Exactly solvable pieces for the spin-5/2 Heisenberg model on a modulated triangular lattice, J = (1/2, 1, 3/4, 1)

Spins 5/2 sit on an infinite triangular lattice with a periodic pattern of couplings. Its 2D cell has four sites (A1 to A4), and A3(1,1) is A3 shifted by (1,1) cells. Each cell's twelve bonds form four symmetry classes:
class 1, J₁ = 1/2: A1–A4, A2–A3(1,1) (making dimers)
class 2, J₂ = 1: A1–A2, A1–A2(−1,0), A3–A4, A3–A4(−1,0) (making chains)
class 3, J₃ = 3/4: A1–A4(−1,0), A2–A3(0,1) (making dimers)
class 4, J₄ = 1: A1–A3, A1–A3(0,1), A2–A4, A2–A4(0,1) (making chains)
H = Σ J Sᵢ·Sⱼ counts each bond once, with ħ = 1. Bound the ground-state energy per site, e.

Decimal bounds are rounded outwards (lower ones down, upper ones up). Gaps and percentages come from the printed numbers.

Let cₖ be the mean of ⟨S·S⟩ over class k. The classes have 1/2, 1, 1/2 and 1 bonds per site, so e = (1/4)c₁ + c₂ + (3/8)c₃ + c₄. An operator inequality on a small piece, averaged over its symmetry copies, constrains c₁, c₂, c₃ and c₄ in any state. Minimizing e under such constraints gives a lower bound. A piece's sites are numbered as listed, and a sum of spins shares its letter with its quantum number.

Single bonds allow −35/4 ≤ c₁, c₂, c₃, c₄ ≤ 25/4, so e ≥ −735/32, with the optimum c = (−35/4, −35/4, −35/4, −35/4).

Stars.
(a) On the five-arm star {A1, A2, A3, A4, A2(−1,0), A3(0,1)}, K = S₂+…+S₆ and T = S₁+K give S₁·K = (1/2)T(T+1) − (1/2)K(K+1) − 35/8, with minimum −135/4 at (K, T) = (25/2, 10) (next −125/4 at (23/2, 9), then −115/4 at (21/2, 8)). Its bonds 1–4 (class 1), 1–2, 1–5 (class 2) and 1–3, 1–6 (class 4) give c₁ + 2c₂ + 2c₄ ≥ −135/4, which the last optimum's −175/4 violates.
(b) The five-arm star {A1, A2, A3, A2(−1,0), A3(0,1), A4(−1,0)} has the levels of (a). Its bonds 1–2, 1–4 (class 2), 1–6 (class 3) and 1–3, 1–5 (class 4) give 2c₂ + c₃ + 2c₄ ≥ −135/4, which the last optimum's −175/4 violates.
(c) On the six-arm star {A1, A2, A3, A4, A2(−1,0), A3(0,1), A4(−1,0)}, K = S₂+…+S₇ and T = S₁+K give S₁·K = (1/2)T(T+1) − (1/2)K(K+1) − 35/8, with minimum −40 at (K, T) = (15, 25/2) (next −75/2 at (14, 23/2), then −35 at (13, 21/2)). Its bonds 1–4 (class 1), 1–2, 1–5 (class 2), 1–7 (class 3) and 1–3, 1–6 (class 4) give c₁ + 2c₂ + c₃ + 2c₄ ≥ −40, which the last optimum's −105/2 violates.
By (a), (b) and (c), e = (1/8)(c₁ + 2c₂ + 2c₄) + (1/4)(2c₂ + c₃ + 2c₄) + (1/8)(c₁ + 2c₂ + c₃ + 2c₄) ≥ −135/32 − 135/16 − 5 = −565/32, now at c = (−25/4, −25/4, −25/4, −15/2).

Simplices.
(d) On the triangle {A1, A3, A4(−1,0)}, T = S₁+S₂+S₃ gives S₁·S₂ + S₁·S₃ + S₂·S₃ = (1/2)T(T+1) − 105/8, with minimum −51/4 at T = 1/2 (next −45/4 at 3/2, then −35/4 at 5/2). Its bonds 2–3 (class 2), 1–3 (class 3) and 1–2 (class 4) give c₂ + c₃ + c₄ ≥ −51/4, which the last optimum's −20 violates.
(e) The triangle {A1, A3, A4} has the levels of (d). Its bonds 1–3 (class 1), 2–3 (class 2) and 1–2 (class 4) give c₁ + c₂ + c₄ ≥ −51/4, which the last optimum's −20 violates.
The new optimum also rests on a piece of an earlier kind.
(f) On the four-arm star {A1, A2, A3, A2(−1,0), A3(0,1)}, K = S₂+S₃+S₄+S₅ and T = S₁+K give S₁·K = (1/2)T(T+1) − (1/2)K(K+1) − 35/8, with minimum −55/2 at (K, T) = (10, 15/2) (next −25 at (9, 13/2), then −45/2 at (8, 11/2)). Its bonds 1–2, 1–4 (class 2) and 1–3, 1–5 (class 4) give 2c₂ + 2c₄ ≥ −55/2, which the last optimum's −55/2 just meets.
By (f), (d) and (e), e = (3/16)(2c₂ + 2c₄) + (3/8)(c₂ + c₃ + c₄) + (1/4)(c₁ + c₂ + c₄) ≥ −165/32 − 153/32 − 51/16 = −105/8, now at c = (1, −25/4, 1, −15/2).

Complete multipartite pieces gain nothing, as c = (1, −25/4, 1, −15/2) still satisfies all 3 inequalities kept for these pieces, which aren't listed here.

Pieces with weighted inner bonds.
(g) On the braced square {A3, A2(−1,0), A1, A4(−1,0)}, K = S₁+S₂, L = S₃+S₄ and T = K+L give 2K·L + 3S₃·S₄ = T(T+1) + (1/2)L(L+1) − K(K+1) − 105/4, with minimum −177/4 at (K, L, T) = (5, 3, 2) and (5, 4, 1) (next −165/4 at (5, 2, 3) and (5, 5, 0)). Its bonds 1–4, 2–3 (class 2), 3–4 (class 3) and 1–3, 2–4 (class 4), counted with their weights, give 4c₂ + 3c₃ + 4c₄ ≥ −177/4, which the last optimum's −52 violates.
(h) On the braced square {A2, A3, A1, A4}, K = S₁+S₂, L = S₃+S₄ and T = K+L give 5K·L + 6S₃·S₄ = (5/2)T(T+1) + (1/2)L(L+1) − (5/2)K(K+1) − 105/2, with minimum −225/2 at (K, L, T) = (5, 4, 1) and (5, 5, 0) (next −215/2 at (5, 5, 1)). Its bonds 3–4 (class 1), 1–3, 2–4 (class 2) and 1–4, 2–3 (class 4), counted with their weights, give 6c₁ + 10c₂ + 10c₄ ≥ −225/2, which the last optimum's −263/2 violates.
(i) The braced square {A3, A2(−1,0), A1, A4(−1,0)} has the levels of (h). Its bonds 1–4, 2–3 (class 2), 3–4 (class 3) and 1–3, 2–4 (class 4), counted with their weights, give 10c₂ + 6c₃ + 10c₄ ≥ −225/2, which the last optimum's −263/2 violates.
By (g), (h) and (i), e = (1/24)(4c₂ + 3c₃ + 4c₄) + (1/24)(6c₁ + 10c₂ + 10c₄) + (1/24)(10c₂ + 6c₃ + 10c₄) ≥ −59/32 − 75/16 − 75/16 = −359/32, now at c = (5/4, −301/52, 5/4, −323/52).

Trial states give upper bounds.
Point the spins in a plane, with A1 at 0°, A2 at 145°, A3 at 145°, A4 at 290°, and turn them by 0° and 70° per cell along the two axes. Then c₁ = (25/4)cos 70°, c₂ = (25/4)cos 145°, c₃ = (25/4)cos 70° and c₄ = (25/4)cos 145°, so e ≤ −8.9033.
Put A2 and A3 down and A1 and A4 up in every cell. Then 0 of 2, 4 of 4, 0 of 2 and 4 of 4 bonds are antiparallel, so c = (25/4, −25/4, 25/4, −25/4) and e ≤ −275/32 = −8.59375.
On each antiparallel bond, with i up and j down, now apply exp(−2iθ SˣᵢSʸⱼ), and write s = sin θ, u = cos θ. These gates commute, and a partner of spin S shortens a site's mean spin by u^(2S). Summing 2S over a site's partners gives m = 20. With g = uᵐ⁻¹, a gated bond's ⟨S·S⟩ is multiplied by gᵢgⱼ + s(gᵢ + gⱼ), and any other's by u^(2S) for each partner that its ends don't share:
  c₁ = (25/4)u²⁰
  c₂ = −(25/4)u³⁸ − (25/2)su¹⁹
  c₃ = (25/4)u²⁰
  c₄ = −(25/4)u³⁸ − (25/2)su¹⁹
At s = 0.06, c ≈ (6.0286, −6.5608, 6.0286, −6.5608) and e ≤ −9.3537.
Or isolate the braced square {A2, A3, A1, A4}, repeated in every cell. Rotation-averaged ground states make all other bonds vanish. On {A2, A3, A1, A4}, K = S₁+S₂, L = S₃+S₄ and T = K+L give K·L + (1/2)S₃·S₄ = (1/2)T(T+1) − (1/4)L(L+1) − (1/2)K(K+1) − 35/8, with minimum −215/8 at (K, L, T) = (5, 5, 0). So e ≤ (−215/8)/4 = −215/32 = −6.71875.

Each row keeps the pieces above it, except in the last column. Gaps run from the exact fractions above to the −9.3537 of the gated state, relative to its magnitude.
pieces added | inequalities kept for these pieces (the strongest for each left side) | e ≥ | gap | e ≥ from these and single bonds
single bonds | 8 | −22.9688 | 146% | −22.9688
stars | 28 | −17.6563 | 89% | −17.6563
simplices | 2 | −13.1250 | 40% | −14.5313
complete multipartite pieces | 3 | −13.1250 | 40% | −19.8438
pieces with weighted inner bonds | 1121 | −11.2188 | 20% | −11.2188
The last column also rests on:
  c₁ + c₃ + 2c₄ ≥ −30, from equal weights on the square {A1, A2, A4, A3(0,1)} (opposite corners first)
  c₁ + 2c₂ + c₃ ≥ −30, from equal weights on the square {A1, A3, A4, A4(−1,0)} (opposite corners first)
  2c₂ + 2c₄ ≥ −30, from equal weights on the square {A1, A4, A2, A3} (opposite corners first)
  for simplices, e = (3/8)c₂ + (3/8)c₄ + (3/8)(c₂ + c₃ + c₄) + (1/4)(c₁ + c₂ + c₄) ≥ −105/32 − 105/32 − 153/32 − 51/16 = −465/32
  for complete multipartite pieces, e = (1/8)c₃ + (1/8)(c₁ + c₃ + 2c₄) + (1/8)(c₁ + 2c₂ + c₃) + (3/8)(2c₂ + 2c₄) ≥ −35/32 − 15/4 − 15/4 − 45/4 = −635/32
Of the inequalities kept in all rows together, 1142 aren't printed above, as no bound in the table needs them.

So −11.2188 ≤ e ≤ −9.3537. The gated state leaves slack 9.8494 in (g), 17.4556 in (h) and 17.4556 in (i). Multiplied by 1/24, 1/24 and 1/24, that is 22%, 39% and 39% of the gap of 1.8651. With e ≤ −9.3537, single bonds and the lettered inequalities force c₂ ≤ 4.866; c₄ ≤ 4.866.